5 bosons with linear attraction and Coulomb repulsion in 2D

In the 2D continuum (ħ = 1), 5 bosons have H = Σ pᵢ²/2 + Σ (1/(4rᵢⱼ) + rᵢⱼ), with 10 pairs. Bound the lowest energy E at zero total momentum.

Final and intermediate bounds are rounded outwards (lower ones down, upper ones up), with their coefficients rounded in the safe direction. Gaps come from the printed numbers.

1. Hall and Post's identity. At zero total momentum Σ pᵢ² = Σ (pᵢ − pⱼ)²/5, so H is 2/5 of a sum over pairs of h = −∇² + 5/(8r) + 5r/2.

2. A Coulomb envelope. Positive powers of r are convex in 1/r, so they lie above their tangents, and −∇² − g/r ≥ −g²/(2ℓ + 1)² at angular momentum ℓ.
Touching at r = 0.73, h ≥ −∇² + 3.65 − 0.70725/r ≥ 3.65 − 0.70725²/1 ≥ 3.1497.
So E ≥ 4·3.1497 ≥ 12.598.

3. Local energies. If φu > 0 and Q = r(h − ε)(φu)/φ ≥ 0, then h ≥ ε at that angular momentum, by Barta's inequality. The polynomial u is the series solution of Q = 0, cut off and rounded down.
ε = 3.6, φ = exp(−1.2r): Q = −ru″ − (1 − 2.4r)u′ + (1.825 − 5.04r + 2.5r²)u.
Then u = 1 + 1.8r gives Q ≥ 0.025 + 2.56r − 6.58r² + 4.5r³ ≥ 0, as 6.58² ≤ 4·2.56·4.5.
ε = 4.01, φ = exp(−2r): Q = −ru″ − (1 − 4r)u′ + (2.625 − 8.01r + 2.5r²)u.
Then u = 1 + 2.625r + 2.345r² gives Q ≥ 0.000625r + 6.3893r² − 12.221r³ + 5.8625r⁴ ≥ 0, as 12.221² ≤ 4·6.3893·5.8625.
ε = 4.11, φ = exp(−2.4r): Q = −ru″ − (1 − 4.8r)u′ + (3.025 − 9.87r + 2.5r²)u.
Then u = 1 + 3.02r + 3.44r² + 1.79r³ gives Q ≥ 0.005 + 0.0015r + 0.0126r² + 4.787r³ − 9.068r⁴ + 4.475r⁵ ≥ 0, as 9.068² ≤ 4·4.787·4.475.
ε = 4.17, φ = exp(−2.8r): Q = −ru″ − (1 − 5.6r)u′ + (3.425 − 12.01r + 2.5r²)u.
Then u = 1 + 3.42r + 4.71r² + 3.36r³ + 1.24r⁴ gives Q ≥ 0.005 + 0.0155r + 0.06955r² + 0.0989r³ + 3.444r⁴ − 6.493r⁵ + 3.1r⁶ ≥ 0, as 6.493² ≤ 4·3.444·3.1.
The first polynomial gives E ≥ 4·3.6 = 14.4, and the last E ≥ 4·4.17 = 16.68.

4. A trial state. With all 5 in exp(−r²/2), the relative motion has the oscillator energy 4, half of it kinetic, and Σ⟨1/rᵢⱼ⟩ = 10·√(π/2) ≤ 12.534 and Σ⟨rᵢⱼ⟩ = 10·√(π/2) ≤ 12.534.

5. The upper bound. Stretching that state by t gives ⟨H⟩ ≤ 2/t² + 3.1335/t + 12.534t. At t = 0.8, E ≤ 17.070.

Result: 16.68 ≤ E ≤ 17.070. Relative to the trial state's kinetic energy, 2/0.8² ≈ 3.13, the gaps are 143% (Coulomb envelope), 85.3% (first polynomial) and 12.5% (last polynomial). The pair's numerical solution, which guided each ε, would give 16.995 (uncertified).

Second case. 5 bosons have H = Σ pᵢ²/2 + Σ (1/(2rᵢⱼ) + rᵢⱼ), with 10 pairs.

1. Hall and Post's identity. At zero total momentum Σ pᵢ² = Σ (pᵢ − pⱼ)²/5, so H is 2/5 of a sum over pairs of h = −∇² + 5/(4r) + 5r/2.

2. A Coulomb envelope.
Touching at r = 0.86, h ≥ −∇² + 4.3 − 0.599/r ≥ 4.3 − 0.599²/1 ≥ 3.9411.
So E ≥ 4·3.9411 ≥ 15.764.

3. Local energies.
ε = 4.5, φ = exp(−1.2r): Q = −ru″ − (1 − 2.4r)u′ + (2.45 − 5.94r + 2.5r²)u.
Then u = 1 + 2.45r gives Q ≥ 5.942r − 12.06r² + 6.125r³ ≥ 0, as 12.06² ≤ 4·5.942·6.125.
ε = 4.7, φ = exp(−1.7r): Q = −ru″ − (1 − 3.4r)u′ + (2.95 − 7.59r + 2.5r²)u.
Then u = 1 + 2.9r + 2.7r² gives Q ≥ 0.05 + 0.025r + 6.81r² − 13.3r³ + 6.75r⁴ ≥ 0, as 13.3² ≤ 4·6.81·6.75.
ε = 4.90, φ = exp(−2.2r): Q = −ru″ − (1 − 4.4r)u′ + (3.45 − 9.74r + 2.5r²)u.
Then u = 1 + 3.45r + 4.33r² + 2.43r³ gives Q ≥ 0.0225r + 0.0695r² + 6.910r³ − 12.85r⁴ + 6.075r⁵ ≥ 0, as 12.85² ≤ 4·6.910·6.075.
ε = 4.98, φ = exp(−2.6r): Q = −ru″ − (1 − 5.2r)u′ + (3.85 − 11.74r + 2.5r²)u.
Then u = 1 + 3.85r + 5.77r² + 4.39r³ + 1.70r⁴ gives Q ≥ 0.0225r + 0.0135r² + 0.0707r³ + 4.791r⁴ − 8.983r⁵ + 4.25r⁶ ≥ 0, as 8.983² ≤ 4·4.791·4.25.
The first polynomial gives E ≥ 4·4.5 = 18, and the last E ≥ 4·4.98 = 19.92.

4. A trial state. As in the last case.

5. The upper bound. Stretching that state by t gives ⟨H⟩ ≤ 2/t² + 6.267/t + 12.534t. At t = 0.92, E ≤ 20.707.

Result: 19.92 ≤ E ≤ 20.707. Relative to the trial state's kinetic energy, 2/0.92² ≈ 2.36, the gaps are 209% (Coulomb envelope), 115% (first polynomial) and 33.3% (last polynomial). The pair's numerical solution would give 20.351 (uncertified).

Third case. 5 bosons have H = Σ pᵢ²/2 + Σ (1/rᵢⱼ + rᵢⱼ), with 10 pairs.

1. Hall and Post's identity. At zero total momentum Σ pᵢ² = Σ (pᵢ − pⱼ)²/5, so H is 2/5 of a sum over pairs of h = −∇² + 5/(2r) + 5r/2.

2. A Coulomb envelope.
Touching at r = 1.09, h ≥ −∇² + 5.45 − 0.47025/r ≥ 5.45 − 0.47025²/1 ≥ 5.2288.
So E ≥ 4·5.2288 ≥ 20.915.

3. Local energies.
ε = 5.7, φ = exp(−r): Q = −ru″ − (1 − 2r)u′ + (3.5 − 6.7r + 2.5r²)u.
Then u = 1 + 3.5r gives Q ≥ 12.55r − 20.95r² + 8.75r³ ≥ 0, as 20.95² ≤ 4·12.55·8.75.
ε = 6.10, φ = exp(−2r): Q = −ru″ − (1 − 4r)u′ + (4.5 − 10.1r + 2.5r²)u.
Then u = 1 + 4.5r + 7.0r² + 4.9r³ gives Q ≥ 0.15r + 0.45r² + 21.4r³ − 32.0r⁴ + 12.2r⁵ ≥ 0, as 32.0² ≤ 4·21.4·12.2.
ε = 6.23, φ = exp(−2.4r): Q = −ru″ − (1 − 4.8r)u′ + (4.9 − 11.99r + 2.5r²)u.
Then u = 1 + 4.9r + 8.88r² + 8.05r³ + 3.82r⁴ gives Q ≥ 0.02r + 0.059r² + 0.0238r³ + 17.74r⁴ − 25.68r⁵ + 9.55r⁶ ≥ 0, as 25.68² ≤ 4·17.74·9.55.
ε = 6.34, φ = exp(−3.1r): Q = −ru″ − (1 − 6.2r)u′ + (5.6 − 15.95r + 2.5r²)u.
Then u = 1 + 5.6r + 12.53r² + 15.41r³ + 11.69r⁴ + 5.636r⁵ + 1.620r⁶ gives Q ≥ 0.01r + 0.03r² + 0.0285r³ + 0.0115r⁴ + 0.0271r⁵ + 8.6668r⁶ − 11.749r⁷ + 4.05r⁸ ≥ 0, as 11.749² ≤ 4·8.6668·4.05.
The first polynomial gives E ≥ 4·5.7 = 22.8, and the last E ≥ 4·6.34 = 25.36.

4. A trial state. As in the last case.

5. The upper bound. Stretching that state by t gives ⟨H⟩ ≤ 2/t² + 12.534/t + 12.534t. At t = 1.13, E ≤ 26.822.

Result: 25.36 ≤ E ≤ 26.822. Relative to the trial state's kinetic energy, 2/1.13² ≈ 1.57, the gaps are 376% (Coulomb envelope), 256% (first polynomial) and 93.1% (last polynomial). The pair's numerical solution would give 25.579 (uncertified).